Three qubits on a chain with antisymmetric exchange, and one mode with transverse coupling

With Pauli matrices X, Y, Z and an untruncated oscillator a, in units of a's quantum,
H = 0.5(Z₁ + Z₂ + Z₃) + X₁Z₂ − Z₁X₂ + X₂Z₃ − Z₂X₃ + a†a + 0.6(X₁ + X₂ + X₃)(a + a†).
Bound the ground energy E from below, by sums of squares and by constraints on the ground state's moments.

Bounds are rounded outwards (lower ones down, upper ones up). Gaps and percentages come from the printed numbers, unless stated otherwise.

H is real. A Ritz state with up to 20 quanta gives E ≤ −4.01829202, which is S ≈ 0.772 below the uncoupled level at −3.2466. Dropping the square A†A with A = 0.6(X₁ + X₂ + X₃) + a leaves −1.08 + 0.5(Z₁ + Z₂ + Z₃) − 0.72(X₁X₂ + X₁X₃ + X₂X₃) + X₁Z₂ − Z₁X₂ + X₂Z₃ − Z₂X₃, so E ≥ −4.5874, a gap of 0.74 S.

Any other squares A†A may be dropped too, if what remains acts on the qubits alone. Letting A combine a, a† and qubit operators of the same symmetry gives −4.0860, closing 88% of that gap. Further terms in A, the best pair first, with the runners-up in brackets:
X₁X₃a and X₁X₃a†: −4.0234, 99% closed (in their place, the pair with X₁Z₂X₃a would reach about −4.0539 and that with X₁X₂a −4.0576).

Allowing every A that is linear in the oscillator is the same as minimizing ⟨H⟩ over moments of degree 2 with all ⟨A†A⟩ ≥ 0, and gives −4.01881. An eigenstate also has ⟨[H, O]⟩ = 0, which that optimum violates. Of the most violated cases, these four gain most, with shares from unrounded bounds:
[H, X₁X₃a²] = −1.2(X₁a + X₃a) − 1.2X₁X₂X₃a − 2X₁X₃a² + i(X₁Y₃a² + Y₁X₃a²) + 2i(X₁X₂Y₃a² − Y₁X₂X₃a²) has the mean −0.039. Imposed alone, it closes 9.6% of what is left.
[H, Z₂X₃a] = −0.6Z₂ − 0.6iY₂X₃ − 0.6X₁Z₂X₃ − Z₂X₃a + iZ₂Y₃a + 2iZ₁Y₂X₃a − 1.2i(Y₂X₃a² + Y₂X₃a†a) has the mean −0.013. Imposed alone, it closes 8.4% of what is left.
[H, X₁Z₂a] = −0.6Z₂ − 0.6iX₁Y₂ − 0.6X₁Z₂X₃ − X₁Z₂a + iY₁Z₂a − 2iX₁Y₂Z₃a − 1.2i(X₁Y₂a² + X₁Y₂a†a) has the mean −0.013. Imposed alone, it closes 8.4% of what is left.
[H, Y₁X₂Y₃a] = −0.6Y₁Y₃ + 0.6i(Y₁X₂Z₃ + Z₁X₂Y₃) + 2i(X₁Y₃a − Y₁X₃a) − i(X₁X₂Y₃a + Y₁X₂X₃a − Y₁Y₂Y₃a) − Y₁X₂Y₃a + 1.2i(Y₁X₂Z₃a² + Y₁X₂Z₃a†a + Z₁X₂Y₃a² + Z₁X₂Y₃a†a) has the mean −0.015. Imposed alone, it closes 6.5% of what is left.
A ground state has ⟨O†[H, O]⟩ ≥ 0 as well, since O cannot lower its energy. One case limits the fourth moment:
O = a²: ⟨1.2(X₁a†²a + X₂a†²a + X₃a†²a) + 2a†²a²⟩ ≤ 0.

In the table O runs over the products whose commutator fits the degree, and ⟨Oᵢ†[H, Oⱼ]⟩ is a positive matrix. A row keeps the bound from a subset of its constraints if that came out higher.
constraints | moments | lower bound | gap/S | time
degree 2: squares | 199 | −4.01881 | 6.7e-4 | 60 ms
and [H, O] | 199 | −4.0182945 | 3.2e-6 | 90 ms
and O†[H, O] | 199 | −4.01829277 | 9.7e-7 | 0.7 s
degree 4: squares alone | 491 | −4.01881 | 6.7e-4 | 0.7 s
and O†[H, O] for O = a² | 491 | −4.01845 | 2.0e-4 | 0.5 s
and [H, O] | 491 | −4.0182932 | 1.5e-6 | 0.8 s
and O†[H, O] | 491 | −4.01829277* | 9.7e-7 | 20 s
*Proved, but the solver was too inaccurate to tell whether these constraints give more.
Squares of degree 4 alone gain nothing, as their quartic terms cannot cancel. The solver's residuals are bounded with the ground state's ‖aᵏψ‖ ≤ 1.8ᵏ, which follows from taking those powers for O.

With ⟨H⟩ held below the Ritz bound, the sixth row encloses these moments of the equal mixture of ground states:
moment | first row's optimum (uncertified) | proved
⟨Z₁⟩ | −0.248 | [−0.249, −0.244]
⟨Z₂⟩ | −0.310 | [−0.3133, −0.3132]
⟨Z₃⟩ | −0.248 | [−0.249, −0.244]
⟨X₁Z₂⟩ | −0.186 | [−0.191, −0.188]
⟨Z₁X₂⟩ | 0.498 | [0.497, 0.500]
⟨X₂Z₃⟩ | −0.498 | [−0.500, −0.497]
⟨Z₂X₃⟩ | 0.186 | [0.188, 0.191]
⟨X₁a⟩ | −1.114 | [−1.111, −1.108]
⟨X₂a⟩ | −1.305 | [−1.2959, −1.2957]